Coupled CH₃ tops in methyl propionate

In methyl propionate (SMILES CCC(=O)OC), with the dihedrals O(terminal)–C–C–C near 0° and O–C–O–C near 0°, top 1 is a CH₃ on C and top 2 a CH₃ on O. Let φᵢ be top i's angle from the potential's minimum, right-handed about the bond that points out to it. With pᵢ = −i∂/∂φᵢ, yᵢ = 1 − cos 3φᵢ and sᵢ = sin 3φᵢ, the model on the torus is, in cm⁻¹,

H = 5.55p₁² + 5.48p₂² − 0.49p₁p₂ + 440y₁ + 215y₂ + 2y₁y₂ + s₁s₂.

The potential was fitted to MP2/def2-TZVP energies of relaxed structures (rms error 10 cm⁻¹), and the kinetic terms come from the moments of inertia; the rounded numbers define H. Each pᵢ is conserved modulo 3. Let E(σ₁,σ₂) be the lowest level with pᵢ ≡ σᵢ, and bound E(0,0), E(1,0), E(0,1), E(1,1) and E(1,−1) well enough to order them. All claims are about this model, not about experiment.

Bounds, including derived ones and the separated tops' levels, are rounded outwards (lower ones down, upper ones up), unless marked ≈. The percentage comes from the printed numbers.

First separate the tops, using −0.49p₁p₂ ≥ −0.245(p₁² + p₂²), 2y₁y₂ ≥ 0 and s₁s₂ ≥ −0.5(s₁² + s₂²). Then H ≥ h₁ + h₂, with h₁ = 5.305p₁² + 440y₁ − 0.5s₁² and h₂ = 5.235p₂² + 215y₂ − 0.5s₂². Plane waves with a bounded tail give their two lowest levels from below: h₁ has 99.311 and 291.365 for σ = 0, and 99.311 and 291.361 for σ = ±1; h₂ has 67.95 and 197.191 for σ = 0, and 67.956 and 196.959 for σ = ±1. The sum of the two tops' lowest levels bounds a sector's lowest level. The smaller sum with one top excited, β, bounds its next level.

sector | separable bound | β
(0,0) | 167.261 | 296.502
(1,0) | 167.261 | 296.502
(0,1) | 167.267 | 296.27
(1,1) | 167.267 | 296.27
(1,−1) | 167.267 | 296.27

Against the upper bound E(0,0) ≤ 171.175388 found below, this is 3.91 too low (2.3% of E(0,0), in 300 ms), whereas the product state closest to the last Ritz vector below gives E(0,0) ≤ 171.220, 0.045 higher. Switching on one coupling at a time (uncertified), −0.49p₁p₂ moves the level by −0.039 and leaves a slack of 3.7; 2y₁y₂ moves the level by 0.040 and leaves a slack of 0.042; s₁s₂ moves the level by −0.00015 and leaves a slack of 0.23.

In waves with pᵢ = σᵢ + 3kᵢ, the diagonal is the kinetic energy plus 657, and the elements for a step in (p₁, p₂) are −221 for ±(3, 0), −108.5 for ±(0, 3), 0.25 for ±(3, 3) and 0.75 for ±(3, −3). Keep |kᵢ| ≤ M. The Ritz vector's mean and variance, evaluated exactly, go into Temple's inequality with β. In the table it first beats the separable bound at M = 3, where it is 171.572 − 409.29/(296.502 − 171.572) ≈ 168.30 for E(0,0). Differences between sectors are taken before the levels' bounds are rounded.

M | E(0,0) | E(1,0) − E(0,0) | E(0,1) − E(0,0) | E(1,1) − E(1,−1) | time
1 | [−232, 239] | [−507, 475] | [−499, 474] | [−545, 549] | 10 ms
2 | [139, 179] | [−42, 41] | [−40, 40] | [−45, 46] | 20 ms
3 | [168.2, 171.6] | [−4.3, 3.5] | [−3.4, 3.4] | [−4.6, 4.6] | 30 ms
4 | [171.05, 171.19] | [−0.22, 0.15] | [−0.13, 0.15] | [−0.24, 0.24] | 50 ms
5 | [171.1728, 171.1756] | [−0.0054, 0.0031] | [0.0053, 0.0108] | [−0.006, 0.006] | 70 ms
6 | [171.175358, 171.175389] | [0.00002, 0.00013] | [0.008036, 0.008096] | [−8×10⁻⁵, 8×10⁻⁵] | 100 ms
7 | [171.175386, 171.175388] | [9.712×10⁻⁵, 9.787×10⁻⁵] | [0.0080661, 0.0080665] | [−6×10⁻⁷, 6×10⁻⁷] | 200 ms
8 | [171.175387, 171.175388] | [9.7658×10⁻⁵, 9.7662×10⁻⁵] | [0.0080663, 0.0080664] | [−1.20×10⁻⁸, −0.68×10⁻⁸] | 200 ms
9 | [171.175387, 171.175388] | [9.7661×10⁻⁵, 9.7662×10⁻⁵] | [0.0080663, 0.0080664] | [−9.404×10⁻⁹, −9.389×10⁻⁹] | 300 ms
10 | [171.175387, 171.175388] | [9.7661×10⁻⁵, 9.7662×10⁻⁵] | [0.0080663, 0.0080664] | [−9.3965×10⁻⁹, −9.3964×10⁻⁹] | 400 ms

The sign of E(1,0) − E(0,0) is fixed at M = 6, the sign of E(0,1) − E(0,0) is fixed at M = 5 and the sign of E(1,1) − E(1,−1) is fixed at M = 8. The last row's bounds also put E(0,1) − E(1,0) in [0.0079686, 0.0079687] and E(1,1) − E(0,1) in [9.7654×10⁻⁵, 9.7655×10⁻⁵], so the order in methyl propionate is E(0,0) < E(1,0) < E(0,1) < E(1,1) < E(1,−1). The splitting E(1,0) − E(0,0) is 2.9278 to 2.9279 MHz. For independent tops the splittings would add; here the mean of E(1,±1) departs from that by an amount in [−2.15×10⁻⁹, −2.14×10⁻⁹]. Alone, and uncertified, −0.49p₁p₂ would make E(1,1) − E(1,−1) equal to −9.7×10⁻⁹, and s₁s₂ to −5.0×10⁻¹⁶.

Gaps and ratios use the printed bounds unless stated. Intermediate decimals and uncertified values are each rounded from full precision. The conclusions use the row M = 10.